Local-energy lower bounds in the M = 0⁻ sector of charges −2, −1, +3 with masses 1, 2, 12 in a plane

Particles 1, 2 and 3 have charges −2, −1, +3 and masses 1, 2, 12, and move in a continuous plane, with 1/r potentials. With ħ = 1,
H = p₁²/2 + p₂²/4 + p₃²/24 − 6/r₁ − 3/r₂ + 2/r₁₂,
where r₁ and r₂ are measured from particle 3 and p₃ = −p₁ − p₂.
The M = 0⁻ sector has angular momentum 0 and odd parity under reflection. It has no s orbitals, so its continuum starts at E∞ = −96/13, the 2p energy of the pair (1, 3), whose reduced mass is about 0.9231. Bound the bottom E₁ of its spectrum from below without knowing any higher level, with gaps relative to the binding energy B = E∞ − E₁.

Bounds and the final range are rounded outwards (lower ends down, upper ends up). Gaps come from the printed numbers.

Barta's inequality. Every function of the sector is A times a function of r₁, r₂, r₁₂, with A = x₁y₂ − y₁x₂. Take φ = N exp(−S) with N = A, which needn't be normalizable. Writing ψ = φf gives ⟨H⟩ = ∫ |φ|² Σᵢ|∇ᵢf|²/(2mᵢ) + ⟨Hφ/φ⟩, so E₁ is at least the infimum of the local energy Hφ/φ = V + Σᵢ(ΔᵢS − |∇ᵢS|² + 2∇ᵢS·∇ᵢN/N)/(2mᵢ), as the kinetic energy annihilates N. The poles of the potential V cancel if S's slope in each distance is exactly that pair's reduced mass times its attraction, divided by ½ (in a plane) plus the order of N's zero where that pair meets, here (12/13) × 6/1.5, (12/7) × 3/1.5 and −(2/3) × 2/1.5. That gives S₀ ≈ 3.69231r₁ + (24/7)r₂ − (8/9)r₁₂ and, with θᵢ the angle at particle i,
Hφ/φ ≈ −11.41 + 3.28 cos θ₁ + 1.52 cos θ₂ − 1.05 cos θ₃.
This is least on a straight line, since a stationary triangle would need all three cosines' coefficients to share a strict sign. With particle 1, 2 or 3 in the middle it is −14.22, −10.70 or −5.56, so E₁ ≥ −14.22. Dropping the repulsion and p₃² gives −12, which is better. From above, 126 Hylleraas terms give E₁ ≤ −8.1387, which sets the scale B ≈ 0.7541.

Cubic corrections. Take S = S₀ + P/(ℓ² + r₁² + r₂²) with ℓ = 1, where the cubic P leaves those slopes unchanged wherever two particles meet. Hφ/φ is concave in P, so the best P solves a convex problem. Its terms were dropped one at a time, always the one least missed on a sample of triangles. The table admits them in the reverse order, and gives the best bound so far:
term added | E₁ ≥ | gap/B
r₂(r₁² − r₁₂²) | −14.22 | 8.1
r₁₂² | −12.49 | 5.8
r₁³ | −11.07 | 3.9
r₂³ | −10.83 | 3.6
r₁₂³ | −10.51 | 3.1
r₁(r₂² − r₁₂²) | −10.4 | 3.0
[r₁r₂(r₁ + r₂ − r₁₂) + r₁₂(r₁² + r₂²)/2] | −9.73 | 2.1
r₁² | −9.57 | 1.9
r₂² | −9.44 | 1.7
r₁₂(r₁² − r₂²) | −9.41 | 1.7
With all the terms, ℓ = 0.3 gives −9.62, ℓ = 0.6 gives −9.45 and ℓ = 3 gives −10.15.

Certificates. Clearing denominators turns Hφ/φ − E into a polynomial of degree 11, and its Bernstein coefficients are checked to be nonnegative on boxes of size and shape that cover all triangles, however large. With P's coefficients rounded, which can cost a little,
P = 0.29r₁₂² − 0.7r₂(r₁² − r₁₂²) proves E₁ ≥ −12.49;
P = 0.73r₁₂² − 0.71r₁³ − 0.36r₂³ − 0.35r₂(r₁² − r₁₂²) proves E₁ ≥ −10.87;
P = 0.691r₁² + 0.859r₂² + 0.516r₁₂² − 1.42r₁³ − 1.81r₂³ − 0.738r₁₂³ − 0.88r₁(r₂² − r₁₂²) − 1.24r₂(r₁² − r₁₂²) + 0.946[r₁r₂(r₁ + r₂ − r₁₂) + r₁₂(r₁² + r₂²)/2] proves E₁ ≥ −9.45. On a few triangles, the local energy of S₀ compares as follows with that for the last P, whose three parts use the unrounded slopes:
r₁, r₂, r₁₂ | Hφ/φ for S₀ | S's three slopes | V | terms linear in S | quadratic term | Hφ/φ
0.3, 0.6, 0.6 | −9.5 | 3.66, 3.02, −0.148 | −21.7 | 22.9 | −9.8 | −8.6
0.3, 1.5, 1.2 | −14.2 | 3.68, 1.71, 0.258 | −20.3 | 21.1 | −8.0 | −7.2
0.6, 0.3, 0.3 | −10.7 | 3.22, 3.39, −0.411 | −13.3 | 15.2 | −9.4 | −7.5
0.6, 0.9, 1.2 | −7.6 | 3.38, 2.64, 0.0505 | −11.7 | 10.5 | −8.2 | −9.4
0.6, 3, 3 | −9.7 | 3.80, 1.52, 0.210 | −10.3 | 10.6 | −8.8 | −8.5
0.9, 1.2, 1.5 | −8.2 | 3.10, 2.32, 0.172 | −7.8 | 6.4 | −7.3 | −8.7
1.5, 0.6, 1.2 | −9.5 | 2.29, 3.31, 0.0493 | −7.33 | 6.87 | −6.51 | −6.97
1.8, 2.4, 3 | −8.2 | 3.02, 2.03, 0.181 | −3.9 | 2.9 | −6.6 | −7.6

What holds the cubic bound down at ℓ = 1. The dual optimum (uncertified) is a distribution over the triangles where Hφ/φ is least. Each row merges nearby triangles and shows the heaviest:
weight | r₁, r₂, r₁₂
63% | 0.55, 0.87, 1.17
14% | 0.319, 0.319, ≈ 0 (flat)
7% | infinitely large, as 1.00 : 1.00 : ≈ 0 (flat)
7% | infinitely large, as ≈ 0 : 1.00 : 1.00 (flat)
6% | 0.627, 0.036, 0.591 (flat)
3% | ≈ 0, 0.819, 0.819 (flat)
< 1% | all others

Higher degrees. Take S = S₀ + P/(ℓ² + r₁² + r₂²)ⁿ, with P of degree 2n + 1 and ℓ from a coarse scan:
n | coefficients | ℓ | E₁ ≥ | gap/B | seconds
1 | 10 | 1 | −9.41 | 1.7 | 0.7
2 | 40 | 1 | −8.313 | 0.23 | 5
3 | 98 | 0.9 | −8.1639 | 0.033 | 40
So −8.1639 ≤ E₁ ≤ −8.1387. The binding energy lies between 0.7540 and 0.7793.